Temple and Schur bounds for Cu₄ as a centred triangle

All 4 sites are Cu²⁺ (s = 1/2). H = Σ J Sᵢ·Sⱼ over 6 bonds (model values, cm⁻¹):
J = 100 on 1–3
J = 80 on 1–2
J = 70 on 1–4
J = 10 on 2–3, 2–4, 3–4
Bound E(S), the lowest energy of total spin S, and find the ground state's spin.

Bounds are rounded outwards (lower ones down, upper ones up), and the squared elements w and the terms of Schur's sum are rounded up. Errors and differences come from the printed numbers.

With S(…) summing spins, H is H₀ = 10 S₂·S₄ + 10 S(2,4)·S₃ + 80 S₁·S(2,3,4) plus V = 20 S₁·S₃ − 10 S₁·S₄. If S(2,4) and S(2,3,4) have spins a and b, H₀ has Kambe's levels ε = −35 b(b+1) + 40 S(S+1) − 41.25. Piece by piece,
  20 S₁·S₃ ≥ −20×(1/2)×(1/2 + 1) = −15
  −10 S₁·S₄ ≥ −10×(1/2)×(1/2) = −2.5
So V ≥ −15 − 2.5 = −17.5.

By Weyl, a sector's nth level is at least its nth ε − 17.5; ρ is this bound for n = 2. Its first Kambe state has ⟨H⟩ = η ≥ E, where each bond of V adds J × projection factors × the dot product of the groups it joins. V's squared elements w to other states follow from 6j symbols, and only nonzero ones are listed. Temple gives E ≥ η − Σw/(ρ − η) if η < ρ. The Schur complement gives E ≥ L if L < ρ and Σ w/(ε − 17.5 − L) ≤ η − L.

S = 1, 3 multiplets: (a, b) = (1, 3/2) at ε = −92.5, (0, 1/2) at 12.5, (1, 1/2) at 12.5.
  η = −92.5 + 20×(1/3)×(−5/4) − 10×(1/3)×(−5/4) = −290/3, between −96.667 and −96.666, and ρ = −5.
  To (0, 1/2) at 12.5: w = 10²×1/6 < 16.67
  To (1, 1/2) at 12.5: w = (2×20 + 10)²×1/18 < 138.9
  Temple: E ≥ −96.667 − 155.57/91.666 ≥ −98.37.
  Schur: L = −98.34 works, as 16.67/93.34 + 138.9/93.34 ≤ 0.179 + 1.489 = 1.668 ≤ 1.673.

S = 0, 2 multiplets: (a, b) = (0, 1/2) at ε = −67.5, (1, 1/2) at −67.5.
  η = −67.5 + 20×(−3/4) + 0 = −82.5. The lowest ε is degenerate, so Weyl's E ≥ −85 stands.

Diagonalization certifies −98.095 ≤ E(1) ≤ −98.094. Errors from that upper end, relative to η − E ≈ −96.666 + 98.094 = 1.428, with Schur and Ritz keeping the lowest Kambe states exactly:
  Weyl: ≥ −110 (834%)
  Temple: ≥ −98.37 (19%)
  1 state: ≥ −98.34 (17%), ≤ −96.666 (100%)

For other spins Weyl gives E(2) ≥ 50 from (1, 3/2). So S = 1 is lowest, by between −85 + 98.094 = 13.094 and −82.5 + 98.095 = 15.595 cm⁻¹.